Glauber dynamics of the Ising antiferromagnet in a field on the stack of honeycomb layers

Every site of the stack of honeycomb layers (each site has 3 in-plane bonds and 2 interlayer bonds) has a spin + or −. A configuration's weight has a factor 1/2 per in-plane bond with equal spins, 9/10 per interlayer bond with equal spins and 5 per +. At rate 1 each site is redrawn given the rest. Bound the generator's least nonzero decay rate Δ, for all large periodic systems whose sides are multiples of 6 cells.

All bounds and ranges are rounded outwards (lower limits down, upper ones up). The percentage width comes from the printed bounds.

Dobrushin's bound. A one-site difference between two coupled copies heals at rate 1. It spreads to a neighbour no faster than its influence, the total variation by which it changes that neighbour's law. So Δ ≥ 1 − Σ influence. Throughout, outside neighbours are treated as independent, even if shared or adjacent, which only adds cases. A site's law, as one neighbour (the partner) changes, with one row for each value of its odds:
other neighbours | odds +:− without the partner | P(+) if the partner is +, − | influence (decimals rounded up)
in-plane bond (largest only):
in-plane ++, interlayer ++ | 81:80 | 81/241, 81/121 | 0.3334
in-plane ++, interlayer +− | 5:4 | 5/13, 5/7 | 30/91
in-plane ++, interlayer −− | 125:81 | 125/287, 250/331 | 0.3198
in-plane +−, interlayer ++ | 81:20 | 81/121, 81/91 | 0.2207
in-plane +−, interlayer +− | 5:1 | 5/7, 10/11 | 15/77
in-plane +−, interlayer −− | 500:81 | 250/331, 1000/1081 | 0.1698
in-plane −−, interlayer ++ | 81:5 | 81/91, 162/167 | 0.0800
in-plane −−, interlayer +− | 20:1 | 10/11, 40/41 | 30/451
interlayer bond:
in-plane +++, interlayer + | 9:16 | 81/241, 5/13 | 152/3133
in-plane +++, interlayer − | 25:36 | 5/13, 125/287 | 190/3731
in-plane ++−, interlayer + | 9:4 | 81/121, 5/7 | 38/847
in-plane ++−, interlayer − | 25:9 | 5/7, 250/331 | 95/2317
in-plane +−−, interlayer + | 9:1 | 81/91, 10/11 | 19/1001
in-plane +−−, interlayer − | 100:9 | 10/11, 1000/1081 | 190/11891
in-plane −−−, interlayer + | 36:1 | 162/167, 40/41 | 38/6847
in-plane −−−, interlayer − | 400:9 | 40/41, 4000/4081 | 0.0046
With the largest influences rounded up, 1 − (3·0.3334 + 2·0.051) is about −0.10, so it fails.

Pairs. Minus the generator is a sum H of projectors hₓ = 1 − (conditional average over site x), which commute unless adjacent, so H² ≥ H + Σ{h,h′} over bonds. Also {h,h′} ≥ −c(h + h′), with c the two sites' maximal correlation given the rest. The largest distinct values:
bond | their odds without each other | joint weights | c²
in-plane | 81:80, 81:80 | [[6561,12960], [12960,6400]] | 0.1111
interlayer | 25:36, 25:36 | [[625,1000], [1000,1296]] | 190000²/(1625·2296·1625·2296) = 0.002593
So the largest c on each bond equals the largest influence, and this gains nothing on Dobrushin.

The coefficient of h may depend on the other sites, which h leaves alone. An exact check shows {h,h′} + ah + a′h′ ≥ 0 with these a, listed by the site's odds without its partner, for partner +, −:
interlayer bond: 9:16 → 0.034, 0.057; 25:36 → 0.036, 0.063; 25:9 → 0.035, 0.06; 100:9 → 0.016, 0.027; 36:1 → 0.006, 0.01; 400:9 → 0.005, 0.008; 9:4 → 0.038, 0.063; 9:1 → 0.018, 0.031
in-plane bond: 81:80 → 0.267, 0.402; 125:81 → 0.247, 0.45; 500:81 → 0.149, 0.382; 2000:81 → 0.051, 0.284; 5:4 → 0.258, 0.427; 81:20 → 0.195, 0.379; 81:5 → 0.074, 0.286; 20:1 → 0.061, 0.284; 5:1 → 0.172, 0.38
Over its bonds, a site's a add up, for example, to 2·0.034 + 3·0.267 = 0.869 amid in-plane +++, interlayer ++; 0.057 + 0.036 + 3·0.258 = 0.867 amid in-plane +++, interlayer +−; 2·0.038 + 0.402 + 2·0.195 = 0.868 amid in-plane ++−, interlayer ++; 0.035 + 0.063 + 0.427 + 2·0.172 = 0.869 amid in-plane ++−, interlayer +−; 2·0.06 + 0.45 + 2·0.149 = 0.868 amid in-plane ++−, interlayer −−; 2·0.018 + 2·0.379 + 0.074 = 0.868 amid in-plane +−−, interlayer ++; 0.016 + 0.031 + 0.061 + 2·0.38 = 0.868 amid in-plane +−−, interlayer +−; 2·0.006 + 3·0.286 = 0.87 amid in-plane −−−, interlayer ++. The largest possible sum is 0.87, so Δ ≥ 0.13.

Clusters. A semidefinite program shares the products in H² among the bonds and the connected sets of k sites, so that each set's Σb{h,h′} + Σah is ≥ 0 for every boundary. Then Δ ≥ 1 − Σa, summed over the sets that contain a site.
k | shapes | boundary cases | Δ ≥ (each a constant) | Δ ≥ (each a depends on the neighbours) | unknowns in the latter | seconds
2 | 2 | 81 | fails (≈ −0.10) | 0.134 | 34 | 0.05
3 | 3 | 927 | fails (≈ −0.0058) | 0.158 | 163 | 2
Without the positive products of non-neighbours, k = 3 gives 0.143.

Upper bound. Δ ≤ ⟨H²⟩/⟨H⟩ for any test function. Take Σεₓuₓ, with u = 1, −1 on +, − and ε alternating in sign. With dₓ = hₓuₓ, the ratio is 1 + 2Σ_bonds Re(ε*ε′)⟨dd′⟩/Σ_sites |ε|²⟨d²⟩. Each average lies between its extremes over all boundary conditions of a surrounding patch:
patch | ⟨d²⟩ | ⟨dd′⟩ in-plane | ⟨dd′⟩ interlayer | Δ ≤
10 sites (0.01 s) | 0.439 to 0.921 | 0.096 to 0.276 | 0.0119 to 0.0449 | 0.662
14 sites (0.03 s) | 0.453 to 0.887 | 0.097 to 0.272 | 0.012 to 0.0444 | 0.645
20 sites (0.6 s) | 0.474 to 0.83 | 0.1 to 0.255 | 0.0127 to 0.0413 | 0.608
Per cell, the last is 1 + (−6·0.1 − 4·0.0127)/(2·0.83). So 0.158 ≤ Δ ≤ 0.608, a width of 74% of the upper bound.